⁹⁶Ag in the p1/2–g9/2 shell model with a Gaussian force, spin 0

⁹⁶Ag is modelled as nine protons and eleven neutrons outside an inert ⁷⁶Sr core, in the finite basis of the orbits 1p1/2 and 0g9/2 at ε = 0 and 0.9 MeV. They interact only through the force v exp(−r₁₂²/(0.8 b)²), for oscillator orbitals of length b, with v = −40, −40, 0 and 0 MeV in triplet-even, singlet-even, triplet-odd and singlet-odd states. Bound E, the lowest of the 5 levels with spin I = 0 and either parity.

After allowing for any numerical error, bounds are rounded outwards (lower ones down, upper ones up). Gaps come from the printed numbers.

Diagonal elements of the interaction V, in MeV:
p1/2–p1/2, J = 0, 1: −0.78, −1.11
p1/2–g9/2, J = 4, 5: −0.86, −0.57 (T = 0) and −0.02, −0.44 (T = 1)
g9/2–g9/2, J = 0…9: −1.63, −0.94, −0.63, −0.58, −0.32, −0.46, −0.20, −0.55, −0.15, −1.35
Between J = 0 pairs in p1/2, g9/2, V ≈ [−0.78, −0.52; −0.52, −1.63].

Average over all determinants of protons (p1/2)² (g9/2)⁷, neutrons (p1/2)² (g9/2)⁹. Pair counts times means of the unrounded V, isospin 0 then 1, are 3·(−1.1111) + 3·(−0.7837) for p1/2–p1/2, 16·(−0.7014) + 48·(−0.2520) for p1/2–g9/2 and 34.65·(−0.8333) + 85.35·(−0.2851) for g9/2–g9/2. With Σε = 14.4, this centroid, taken without regard to spin, is −67.81.

H is the sum over 190 pairs of V + (ε₁ + ε₂)/19, whose lowest eigenvalues, with their (J, T), are at least −1.805 (0⁺, 1), −1.297 (1⁺, 0), −1.258 (9⁺, 0), −0.817 (4⁻, 0), −0.664 (1⁺, 0), −0.536 (2⁺, 1), −0.521 (5⁻, 0), −0.514 (0⁺, 1), −0.485 (3⁺, 0) and −0.453 (7⁺, 0). So E ≥ 190·(−1.805) ≥ −342.95. By Yang's bound one pair state holds at most 20·6/(2·24) = 5/2 pairs, so filling the multiplets gives E ≥ (15/2)·(−1.805) + (15/2)·(−1.297) + (95/2)·(−1.258) + (45/2)·(−0.817) + (15/2)·(−0.664) + (75/2)·(−0.536) + (55/2)·(−0.521) + (15/2)·(−0.514) + (35/2)·(−0.485) + (15/2)·(−0.453) ≥ −156.55.

Minimizing ⟨H⟩ over two-body density matrices that obey necessary conditions gives a lower bound. Coupled to good angular momentum, the matrix has 18 entries, with ⟨I²⟩ = 0 and ⟨T²⟩ ≥ 2. D, Q and G require ⟨O†O⟩ ≥ 0 for O = aa, a†a† and a†a, and T1 and T2 require ⟨O†O + OO†⟩ ≥ 0 for a†a†a† and a†a†a, in blocks labelled by the rank, parity and isospin of O. Where a row's optimum clearly violates a block not yet imposed, one is named. The last row gives up isospin averaging, to fix exactly Z = 9 valence protons.
conditions | blocks, largest size | E ≥ | gap | violated eigenvalue | time
D | 14, 2 | −277.57 | 16417% | G(1⁺, 0): −42 | 10 ms
DQ | 28, 2 | −74.97 | 464% | G(1⁺, 0): −0.19 | 20 ms
DG | 38, 2 | −73.23 | 327% | Q(7⁺, 0): −0.12 | 30 ms
DQG | 52, 2 | −71.81 | 215% | T2(11/2⁺, 1/2): −0.051 | 40 ms
+T1 | 93, 5 | −71.81 | 215% | T2(11/2⁺, 1/2): −0.051 | 80 ms
+T2 | 140, 16 | −71.40 | 183% | – | 0.2 s
+sharp Z | 156, 32 | −70.25 | 92% | – | 0.5 s
From above, diagonalization in the better parity sector (116 states, 0.3 s) gives −69.08. So −70.25 ≤ E ≤ −69.08 MeV, with the lower bound from the +sharp Z row, whose own certificate isn't printed. Gaps to that upper bound are shares of 1.27 MeV, the trial state's gain below the centroid.

In the trial state, the DQG certificate's squares make up its gap of 2.73 MeV (T² 99%, Q 1%, G under 1%). Of its 24 G blocks, these matter most. Listed, from unrounded values, are the lowest eigenvalue at the DQ optimum, the MeV lost if the block is dropped, its squares' value in the trial state, and the main transitions in its leading square (where that is well determined).
block | eigenvalue | loss | value | transitions
(9⁺, 0) | −0.16 | 0.29 | <0.001 | 100% g9/2→g9/2
(5⁻, 0) | −0.18 | 0.18 | 0.002 | 87% g9/2→p1/2, 13% p1/2→g9/2
(1⁺, 0) | −0.19 | 0.10 | <0.001 | –
(5⁺, 0) | −0.15 | 0.051 | <0.001 | 100% g9/2→g9/2
(7⁺, 0) | −0.16 | 0.0067 | <0.001 | 100% g9/2→g9/2

The orbits' occupations (uncertified), and the number of pairs in the fullest J = 0 isotriplet:
optimum | p1/2 | g9/2 | pairs
DQ | 3.63 | 16.38 | 6.00
DQG | 3.90 | 16.10 | 3.84
+T1 | 3.90 | 16.10 | 3.84
+T2 | 3.91 | 16.09 | 3.62
diagonalization | 3.89 | 16.11 | 3.53

The lowest level of each of these spins, with the same H, has these two lower bounds and upper bound:
I | DQG | +T2, proton number fixed exactly | E ≤
0 | −71.81 | −70.25 | −69.08
1 | −71.82 | −70.43 | −69.27
2 | −71.83 | −70.50 | −69.58
3 | −71.84 | −70.55 | −69.28
4 | −71.83 | −70.57 | −69.54
5 | −71.80 | −70.57 | −69.21
6 | −71.77 | −70.55 | −69.54
These figures can't order I = 0, 1, 3, 4, 5 or 6 against I = 2.